Ground state of 18 particles with the logarithmic repulsion −ln r on a spherical cap

18 identical classical particles lie on the part z ≥ 1/2 of the sphere ρ² + z² = 1 (ρ is the distance from the z axis). Each of the 153 pairs adds v = −ln r, with r the straight-line distance. Enclose the lowest energy E₀ over all configurations.

Bounds, including the cost of any other n, are rounded outwards (lower ones down, upper ones up). Gaps come from the printed bounds.

The tangent in r² at r = 1.26 gives v ≥ 0.26888 − 0.31495r² (rounded outwards). All points lie in a ball of squared radius 0.75, so Σ_pairs r² ≤ 243, and E₀ ≥ −35.4. A regular 18-gon at ρ = 0.86 has the distances 0.299, 0.588, 0.86, 1.106, 1.318, 1.49, 1.616, 1.694, 1.72. Unrounded, they give v = 1.2084, 0.53056, 0.15082, −0.10038, −0.27581, −0.39848, −0.48012, −0.52702, −0.54232, so E₀ ≤ −2.93.

The best of 600 numerical descents (point group C17v), with its particles grouped by place on the meridian, and with distances and energies from the unrounded positions:
particles | ρ | z | azimuths φ (°) | nearest r | Σv within
1 | 0 | 1 | – | 1 | 0
17 | 0.866 | 0.5 | 0 21 42 64 85 106 127 148 169 191 212 233 254 275 296 318 339 | 0.318 | −4.5199
Pairs between rows add 0. The total, verified and rounded up, gives E₀ ≤ −4.5199.

Let K(x, x′) = Σ_m K_m(s, s′) cos m(φ − φ′), s being the place on the meridian. If each K_m is a positive semidefinite form in a few functions of s, then Σ_ij K, with i = j included, is a sum of squares. Subtracting it and sharing the one-body terms among the pairs gives E₀ ≥ 153 min [v − 2K(x, x′) + W(x) + W(x′)] with W = −K(x, x)/17. With functions adapted to the trial configuration above, a semidefinite program picks K at sampled positions, and the minimum is then bounded rigorously on small cells that cover all positions. Its dual, the relaxed optimum, is a pair distribution that no configuration need have. The table gives its (uncertified) particle count and mean z in zones cut midway between the rows above, omitting zones with under 0.01 and merging neighbours whose means nearly coincide. Gaps are relative to 18a|v′(a)| = 18.0, with a = 0.318 the median nearest distance.
functions for m = 0, 1, … | relaxed optimum | lower bound | gap | seconds
3 2 1 1 | 18 at 0.5 | −13.81 | 52% | 3.8
4 3 2 1 1 1 1 | 0.03 at 0.96, 17.97 at 0.5 | −6.60 | 12% | 4.1
6 4 3 3 2 2 2 1 1 1 | 1 at 1, 17 at 0.5 | −5.014 | 2.7% | 4.9
7 6 5 5 4 4 3 3 2 2 2 1 1 1 | 1 at 1, 17 at 0.5 | −4.5505 | 0.17% | 7.7
10 8 8 7 6 6 5 5 5 4 4 3 3 2 2 2 1 1 1 1 | 1 at 1, 17 at 0.5 | −4.5245 | 0.026% | 8.0

A harmonic costs nothing on a thin ring where its own sum vanishes. On the trial's largest row, the unrounded angles give Σ_ij cos m(φ − φ′) = 0 for m = 1 to 14. Most of the best kernel's gap of 0.0046 is lost in passing from sampled positions to whole cells.

The number n of particles with z > cos(π/6) ≈ 0.866 is 1 in the trial and 1 in the best kernel's relaxed optimum. Once n is fixed, pairs with two, one or no particles there can have separate minima. For n = 1 a new kernel gives 17 × (−0.0265597) + 136 × (−0.0299466) ≥ −4.5243. One more kernel is made for n = 0 and one for n = 2 to 18 together (32 s in all), and each n takes the best bound from any kernel, the earlier ones included:
n | E, at least
0 | −4.0756
1 | −4.5243
2 | −4.0651
3 | −3.4330
4 to 18 | −2.7794
Every ground state thus has n = 1, and any other n costs at least 0.44 more. In all, −4.5243 ≤ E₀ ≤ −4.5199, a gap of 0.024% against the tangent's 172%.